9 particles with the Riesz repulsion 1/r⁶ in a periodic 2D cell

9 identical classical particles lie in a periodic cell of area 9, which is a square. They and their images interact by v(r) = 1/r⁶. Enclose e₀, the least value of the energy per particle e.

Bounds, including those on the frustration, are rounded outwards (lower ones down, upper ones up). Gaps come from the printed bounds.

The edges are 3, 3, and the wave exp(2πik·x) with indices (n₁ n₂) has k² = q/9, where q = n₁² + n₂². Take Ewald's split v = s + w with s = ∫ exp(−τr²) τ² dτ/Γ(3) over τ > π, and let a hat denote the Fourier transform. Then e = b + ½ Σ s(r) + ½ Σ m ŵ(k). The first sum is over a particle's partners and images, averaged over particles, and the second over k ≠ 0, with m = |Σ exp(2πik·x)|²/81. The constant is b = [ŵ(0) − w(0)]/2 = 1.2919. Both sums are nonnegative, so e₀ ≥ 1.291.

A Bravais lattice fits if its reciprocal basis has integer indices with determinant ±9. The best found are:
basis | q | first three r (partners) | ½ Σ s | ½ Σ m ŵ | e, at most
(3 0) (1 3) | 9, 10 | 1 (2), 1.054 (2), 1.202 (2) | 0.684 | 0.218 | 2.194
(3 0) (0 3) | 9, 9 | 1 (4), 1.414 (4), 2 (4) | 0.7971 | 0.2404 | 2.330
(1 2) (4 −1) | 5, 17 | 0.745 (2), 1.374 (2), 1.414 (2) | 4.365 | 0.653 | 6.31
(1 1) (5 −4) | 2, 41 | 0.471 (2), 0.943 (2), 1.414 (2) | 88.7 | 2.8 | 92.8
None of 304 numerical descents beats the first.

Following Delsarte and Yudin, move a function g(x) = Σ g_k cos(2πk·x)/9 from the first sum to the second. Both stay nonnegative if g lies below s summed over images and g_k ≥ −ŵ(k), and the bound rises by [g₀ − g(0)]/2. Linear programs find g, and Taylor bounds on boxes prove the inequality. Gaps are relative to the 0.902 between b and the upper bound. Unused waves have g_k = 0, so their ½ Σ m ŵ is dropped, which is listed for the best trial on the same scale. The relaxed (dual) optimum can give an unused wave an impossible m ≤ −0.002, and the first with k² < 5.5 is named.
q up to | waves | lower bound | gap | dropped | violated | seconds
2 | 8 | 1.561 | 70% | 24% | m(2 0) = −0.46 | 0.1
5 | 20 | 1.886 | 34% | 24% | m(4 0) = −0.32 | 0.2
10 | 36 | 2.058 | 15% | 2.6% | m(4 0) = −0.32 | 0.1
20 | 68 | 2.129 | 7.2% | under 0.1% | m(4 3) = −0.13 | 0.3
29 | 96 | 2.140 | 6.0% | under 0.1% | m(7 0) = −0.056 | 0.1
45 | 144 | 2.140 | 6.0% | under 0.1% | m(7 0) = −0.056 | 0.08
So 2.140 ≤ e₀ ≤ 2.194.

Some waves of the best certificate, with m averaged over those related by symmetry (uncertified; 0 means zero within the solvers' tolerance):
indices | number | q | k | ŵ | ŵ + g_k | m, relaxed | m, trial
(1 0) | 4 | 1 | 0.333 | 4.31 | 7.64 | 0 | 0
(1 1) | 4 | 2 | 0.471 | 2.58 | 4.75 | 0 | 0
(2 0) | 4 | 4 | 0.667 | 1.01 | 1.53 | 0 | 0
(2 1) | 8 | 5 | 0.745 | 0.643 | 0.887 | 0 | 0
(2 2) | 4 | 8 | 0.943 | 0.177 | 0 | 0.045 | 0
(3 0) | 4 | 9 | 1.000 | 0.117 | 0 | 0.38 | 0.50
(3 1) | 8 | 10 | 1.054 | 0.0775 | 0 | 0.26 | 0.25
(3 2) | 8 | 13 | 1.202 | 0.0230 | 0 | 0.31 | 0.25
(4 0) | 4 | 16 | 1.333 | 0.00703 | 0 | 0.044 | 0
(4 3) | 8 | 25 | 1.667 | 0.000219 | 0.024 | 0 | 0.25
Over all waves, and from unrounded values, the trial's ½ Σ (ŵ + g_k) m is 45% of the gap, with 45% from (4 3), and its pairs' s − g is the rest.

The infinite triangular crystal has e = 2.071. This cell provably frustrates it, by between 0.069 and 0.13 per particle.